An acceptor in a spherical valence band in an exchange field

The Luttinger parameters are γ₁ = 1 and γ₂ = γ₃ = 0.1. With spin-3/2 matrices J, in effective atomic units, H = 0.625p² − 0.1(p·J)² − 0.2J_z − 1/r. Enclose E, the lowest level with F_z = L_z + J_z = 5/2 and odd parity, in the 3D continuum.

Bounds are rounded outwards (lower ones down, upper ones up). Gaps and percentages come from the printed numbers.

The bands' inverse masses are 0.8 and 1.2. At p = 0 the states J_z = 3/2, 1/2, −1/2, −3/2 have energies −0.3, −0.1, 0.1 and 0.3, so the lowest edge is E₀ = −0.3. The kinetic energy is ½p·Gp for a 12×12 matrix G, whose symmetric choice has eigenvalues 0.6 (×4), 1.1 (×6) and 1.5 (×2). The momenta commute, so 0.2iε_abc J_c can be added to G_ab for free, which makes them 0.8 (×10) and 2 (×2).

The kinetic energy is at least 0.4p², and the sector's lowest Coulomb level has n = 2, so E ≥ −1/(2·0.8·2²) − 0.3 ≥ −0.4563. From above, the trial function r e^(−λr) with nℓ, m, spin = 2p, 1, 3/2 has ⟨H⟩ = 0.52λ² − 0.5λ − 0.3, and λ = 0.48 gives E ≤ −0.4201.

To prove E ≥ ε, show that H − ε has no negative eigenvalue. For a share t of the kinetic energy, write H − ε = [t(p² + λ²)/2 − 1/r] + W. The bracket is diagonal in the Sturmians, which are Coulomb functions with the common exponent λ and ⟨1/r⟩ = 1. Its entries are tλn − 1, with n = radial nodes + ℓ + 1, so only the first few are negative. W is a sum of squares ‖Xψ‖². Projecting each Xψ on a few Sturmians can only lower it, and leaves a finite matrix (Bazley–Fox).

Take t = 0.79, λ = 0.58 and ε = −0.4329, so that W = ½p·(G − 0.79)p + diag(0.000022, 0.200022, 0.400022, 0.600022). Drop the last term, which is positive. Let c₁ to c₆ be ψ's coefficients on (nℓ, m, spin) = (2p, 1, 3/2), (3p, 1, 3/2), (4p, 1, 3/2), (4f, 3, −1/2), (4f, 2, 1/2), (4f, 1, 3/2). The bracket is nonnegative on all others, and on these it gives
  −0.0836c₁² + 0.3746c₂² + 0.8328c₃² + 0.8328c₄² + 0.8328c₅² + 0.8328c₆².
Projected on n ≤ 3, the term in p·(G − t)p adds
  0.1212(c₁ + 0.007979c₂ − 0.3112c₃ + (45√3/94)c₄ − (45√2/94)c₅ + (9√15/94)c₆)²
  + 0.002892(c₂ + (√10/5)c₃ − (4√3/25)c₄ + (4√2/25)c₅ − (4√15/125)c₆)²
  + 0.001450(c₃)²
  + 0.007830(c₄ − (4√6/27)c₅ + (4√5/45)c₆)²
  + 0.005639(c₅ − (4√30/175)c₆)²
  + 0.004648(c₆)².
The sum has the diagonal 0.0376, 0.377, 0.847, 0.924, 0.895, 0.855. Eliminating c₆ down to c₁ gives the pivots 0.855, 0.894, 0.917, 0.845, 0.377, 0.018. With no negative pivots, E ≥ −0.4329.

Now every square is projected on n ≤ N + 1 and ℓ ≤ max ℓ + 1. The upper bound is Rayleigh–Ritz's on n ≤ N, with its own λ, and both are checked in interval arithmetic.
N | max ℓ | functions | λ | t | lower | upper | gap/binding | seconds, given λ
2 | 1 | 1 | 0.6 | 0.71 | −0.4292 | −0.4200 | 0.075 | 0.08
3 | 2 | 2 | 0.55 | 0.79 | −0.4242 | −0.4201 | 0.033 | 0.1
4 | 3 | 6 | 0.8 | 0.38 | −0.42298 | −0.42238 | 0.0049 | 0.08
6 | 5 | 18 | 0.8 | 0.38 | −0.422698 | −0.422610 | 7.2e-4 | 0.09
8 | 6 | 34 | 1 | 0.24 | −0.4226458 | −0.4226341 | 9.5e-5 | 0.1
11 | 7 | 74 | 1 | 0.24 | −0.4226385 | −0.42263568 | 2.3e-5 | 0.1
15 | 8 | 122 | 1.2 | 0.17 | −0.42263625 | −0.422635919 | 2.7e-6 | 0.2
21 | 9 | 242 | 1.5 | 0.1 | −0.422635968 | −0.422635939 | 2.4e-7 | 0.3
The binding energy obeys 0.122635939 ≤ E₀ − E ≤ 0.122635968, and relative gaps use its lower end. The earlier lower bounds fall short of the best upper one by 27% (heaviest mass) and 8.4% (the worked projection).

Keeping only the lowest angular momenta, at N = 11 and the same λ, with t searched afresh:
max ℓ | its weight in ψ at N = 21 (uncertified) | lower | upper
1 | 0.99208 | −0.4301 | −0.4201
3 | 0.00791 | −0.4226443 | −0.4226321
5 | 8.8e-6 | −0.4226385 | −0.42263568

The best Ritz function's moments (uncertified), with the first trial's in brackets, are ⟨1/r⟩ ≈ 0.247 (0.240), ⟨r⟩ ≈ 5.07 (5.21), ⟨p²⟩ ≈ 0.248 (0.230), ⟨J_z⟩ ≈ 1.49 (1.50) and ⟨J_z²⟩ ≈ 2.24 (2.25).

Other levels, bounded the same way:
sector | level | lower | upper | level − E ≥ | ≤
F_z = 3/2, even | 1 | −0.81579 | −0.81576 | −0.39316 | −0.39312
F_z = 1/2, even | 1 | −0.61876 | −0.61869 | −0.19613 | −0.19605
F_z = 3/2, odd | 1 | −0.43968 | −0.43967 | −0.01705 | −0.01703

The sector's lowest level of H + gJ_z is concave in g, and its slope is the mean ⟨J_z⟩. So the chords between lower bounds at ±g and E ≤ −0.422635939 enclose that mean.
g | lower at g | lower at −g | mean ≥ | ≤
0.06 | −0.333023640 | −0.512368666 | 1.4935 | 1.4956
0.006 | −0.413668145 | −0.431604948 | 1.49463 | 1.49484
0.0006 | −0.421739132 | −0.423532815 | 1.49467 | 1.49480